Uncertainty principles compared for a Coulomb-plus-linear potential in three dimensions

(a) A particle in three dimensions has H = −∇² + V with V = r/2 − 6/r (ħ²/2m = 1). E₀ is its lowest energy with angular momentum ℓ = 3. Find which inequalities for the kinetic energy T bound E₀, and how well.
(b) As in (a), with V = r/2 − 10/r.

Bounds are rounded outwards (lower ones down, upper ones up). Gaps and percentages come from the rounded numbers as printed.

(a) Writing ψ = r³Yf(r), with Y a spherical harmonic, makes f a radial function in 9 dimensions, with ∇²f = f″ + 8f′/r and weight r⁸.

The radial field r^q has divergence (q + 8)r^(q − 1), so Cauchy–Schwarz gives 4T⟨r^(2q)⟩ ≥ (q + 8)²⟨r^(q − 1)⟩². The power means ⟨r^k⟩^(1/k) grow with k.

Hardy, q = −1. T ≥ (49/4)⟨1/r²⟩, so H ≥ U = r/2 − 6/r + 49/(4r²), and
  r²(U − 4/5) = r³/2 − 4r²/5 − 6r + 49/4 = (r − 5/2)²(r/2 + 11/80) + (25/16)(r − 27/10)² ≥ 0
gives E₀ ≥ 4/5 = 0.8.

Coulomb, q = 0. With s = 1/⟨1/r⟩, T ≥ 16/s², while ⟨r⟩ ≥ s and ⟨1/r⟩ = 1/s. So ⟨H⟩ ≥ F = s/2 − 6/s + 16/s², and
  s²(F − 51/40) = s³/2 − 51s²/40 − 6s + 16 = (s − 3)²(s/2 + 3/2) + (9/40)(s − 10/3)² ≥ 0
gives E₀ ≥ 51/40 = 1.275.

Heisenberg, q = 1. With s = √⟨r²⟩, T ≥ 81/(4s²). But ⟨r⟩ ≤ s and ⟨1/r⟩ ≥ 1/s point the wrong way for r/2 and −6/r, so the minimum of s/2 − 6/s + 81/(4s²), about 1.687, is not shown to be a bound. Numerically it lies above E₀.

Sharing T. A share α holds off the attraction, as αT − 6⟨1/r⟩ ≥ −9/(16α) by q = 0, and the rest uses q = 1/2, with s = ⟨r⟩ and T ≥ 289/(16s²). The best share is near 0.56. For α = 3/5 the rest is at least F = s/2 + 289/(40s²), and
  s²(F − 23/10) = s³/2 − 23s²/10 + 289/40 = (1/2)s(s − 31/10)² + (4/5)(s − 961/320)² + 1279/128000 ≥ 0
gives E₀ ≥ −15/16 + 23/10 = 109/80 = 1.3625.

Upper bound. The mean energy of any trial state is at least E₀. Take f = φ = r e^(−5r/3), so that f′/φ = 1/r − 5/3. Averaging over the normalized φ², ⟨rⁿ⁺¹⟩/⟨rⁿ⟩ = 3(n + 11)/10, so ⟨1/r²⟩ = 10/81, ⟨1/r⟩ = 1/3 and ⟨r⟩ = 33/10. Then
  kinetic = ⟨25/9 − 10/(3r) + 1/r²⟩ = 25/9 − 10/9 + 10/81 = 145/81
  potential = ⟨r/2 − 6/r⟩ = 33/20 − 2 = −7/20
and E₀ ≤ 145/81 − 7/20 = 2333/1620 < 1.4402.

So 1.3625 ≤ E₀ ≤ 1.4402, a gap of 4.3% of the kinetic energy (1.82). Numerically (uncertified) E₀ ≈ 1.43572. On the same scale the lower bounds 0.8000, 1.2750 and 1.3625 miss it by 35%, 8.8% and 4.0%, and the upper by 0.25%.

(b) Hardy, q = −1. T ≥ (49/4)⟨1/r²⟩, so H ≥ U = r/2 − 10/r + 49/(4r²), and
  r²(U + 47/50) = r³/2 + 47r²/50 − 10r + 49/4 = (r − 2)²(r/2 + 3/2) + (36/25)(r − 25/12)² ≥ 0
gives E₀ ≥ −47/50 = −0.94.

Coulomb, q = 0. With s = 1/⟨1/r⟩, T ≥ 16/s², while ⟨r⟩ ≥ s and ⟨1/r⟩ = 1/s. So ⟨H⟩ ≥ F = s/2 − 10/s + 16/s², and
  s²(F + 1/5) = s³/2 + s²/5 − 10s + 16 = (s − 5/2)²(s/2 + 171/80) + (9/16)(s − 13/6)² ≥ 0
gives E₀ ≥ −1/5 = −0.2.

Heisenberg, q = 1. With s = √⟨r²⟩, T ≥ 81/(4s²). But ⟨r⟩ ≤ s and ⟨1/r⟩ ≥ 1/s point the wrong way for r/2 and −10/r, so the minimum of s/2 − 10/s + 81/(4s²), about 0.4091, is not shown to be a bound. Numerically it lies above E₀.

Sharing T. A share α holds off the attraction, as αT − 10⟨1/r⟩ ≥ −25/(16α) by q = 0, and the rest uses q = 1/2, with s = ⟨r⟩ and T ≥ 289/(16s²). The best share is near 0.76. For α = 3/4 the rest is at least F = s/2 + 289/(64s²), and
  s²(F − 39/20) = s³/2 − 39s²/20 + 289/64 = (s − 13/5)²(s/2 + 13/20) + 973/8000 ≥ 0
gives E₀ ≥ −25/12 + 39/20 = −2/15 > −0.1334.

Upper bound. Take f = φ = r^(4/5) e^(−2r), so that f′/φ = 4/(5r) − 2. Averaging over the normalized φ², ⟨rⁿ⁺¹⟩/⟨rⁿ⟩ = (5n + 53)/20, so ⟨1/r²⟩ = 25/129, ⟨1/r⟩ = 5/12 and ⟨r⟩ = 53/20. Then
  kinetic = ⟨4 − 16/(5r) + 16/(25r²)⟩ = 4 − 4/3 + 16/129 = 120/43
  potential = ⟨r/2 − 10/r⟩ = 53/40 − 25/6 = −341/120
and E₀ ≤ 120/43 − 341/120 = −263/5160 < −0.0509.

So −0.1334 ≤ E₀ ≤ −0.0509, a gap of 3.0% of the kinetic energy (2.73). Numerically (uncertified) E₀ ≈ −0.05357. On the same scale the lower bounds −0.9400, −0.2000 and −0.1334 miss it by 32%, 5.4% and 2.9%, and the upper by 0.098%.